The Neumann gap of a polyomino of 15 squares

· · · A B C
D E F G H I
J · K L M ·
N · · · · ·
O · · · · ·

With ∂ψ/∂n = 0 on the boundary of these 15 unit squares, the continuum −∇² has λ₁ = 0. Bound λ₂. Where is its eigenfunction steepest?

Bounds are rounded outwards (lower ones down, upper ones up). Widths come from the printed bounds.

Let m be the mean of ψ on a square. Over adjacent pairs, Σ(m − m′)² ≤ ∫|∇ψ|², and the variance within the squares is at most ∫|∇ψ|²/π². Adding the variances between and within them gives 1/λ₂ ≤ 1/a + 1/π², where a is the gap of the squares' graph Laplacian.

Dropping BH, CI, GL and HM leaves a tree. Join every pair of squares by its path. By Cauchy–Schwarz, 15/a is at most the largest total length of the paths through one link.

link | smaller side | sizes | each side's summed distances to it | total length
FG | ABCGHI | 6, 9 | 9, 21 | 6×9 + 9×9 + 6×21 = 261
EF | DEJNO | 5, 10 | 10, 21 | 5×10 + 10×10 + 5×21 = 255
DE | DJNO | 4, 11 | 6, 31 | 4×11 + 11×6 + 4×31 = 234
DJ | JNO | 3, 12 | 3, 42 | 3×12 + 12×3 + 3×42 = 198
AG | ABC | 3, 12 | 3, 33 | 3×12 + 12×3 + 3×33 = 171
FK | KLM | 3, 12 | 3, 30 | 3×12 + 12×3 + 3×30 = 162
JN | NO | 2, 13 | 1, 54 | 2×13 + 13×1 + 2×54 = 147
AB | BC | 2, 13 | 1, 45 | 2×13 + 13×1 + 2×45 = 129
KL | LM | 2, 13 | 1, 42 | 2×13 + 13×1 + 2×42 = 123
GH | HI | 2, 13 | 1, 36 | 2×13 + 13×1 + 2×36 = 111
NO | O | 1, 14 | 0, 67 | 14 + 67 = 81
BC | C | 1, 14 | 0, 58 | 14 + 58 = 72
LM | M | 1, 14 | 0, 55 | 14 + 55 = 69
HI | I | 1, 14 | 0, 49 | 14 + 49 = 63

So a ≥ 5/87 and λ₂ ≥ 0.0571. The full Laplacian has the diagonal (2, 3, 2, 2, 2, 3, 4, 4, 2, 2, 2, 3, 2, 2, 1). With 0.0922 taken off it, the pivots are 1.91, 2.38, 1.49, 1.91, 1.38, 2.19, 2.78, 2.78, 0.572, 1.10, 1.29, 1.05, −1.34, 1.10, 1.8×10⁻⁵. Only M's is negative, so a > 0.0922 and λ₂ ≥ 0.0913. From above, try a bilinear ψ with these corner values:

  ·   ·   ·  −8  −9 −10 −11
 11   8   2  −6  −9 −10 −11
 14  11  −1  −5  −8 −10 −11
 18  19  −4  −5  −8  −9   ·
 23  23   ·   ·   ·   ·   ·
 24  24   ·   ·   ·   ·   ·

Summed from A to O, ∫|∇ψ|² = (34 + 6 + 6 + 108 + 522 + 238 + 60 + 16 + 6 + 238 + 60 + 54 + 16 + 124 + 6)/6 = 249, ∫ψ² = (2320 + 3252 + 3972 + 4410 + 1152 + 340 + 1794 + 3088 + 3972 + 8764 + 534 + 1548 + 2764 + 15562 + 19884)/36 = 6113/3 and ∫ψ = −1/2. Without its mean, ψ gives λ₂ ≤ 0.123. On triangles of diameter h, Crouzeix–Raviart elements with Liu's correction, and conforming linear ones, give these lower and upper bounds:

h | edges | lower | upper | width/upper | time
1 | 102 | 0.100 | 0.123 | 19% | 9 ms
1/2 | 384 | 0.1058 | 0.1147 | 7.8% | 20 ms
1/4 | 1488 | 0.1083 | 0.1118 | 3.1% | 40 ms
1/8 | 5856 | 0.1093 | 0.1107 | 1.3% | 0.3 s (also bounding λ₃ to λ₆)

As the last mesh also gives λ₃ ≥ 0.535, the level is simple. An accurate trial state spends these percentages of its kinetic energy in each square, uncertified:

 ·  ·  ·  2  1 <1
11 31 17  5  1 <1
16  ·  5  3  1  ·
 6  ·  ·  ·  ·  ·
 1  ·  ·  ·  ·  ·

E, F and J take 64% of it, on 20% of the area.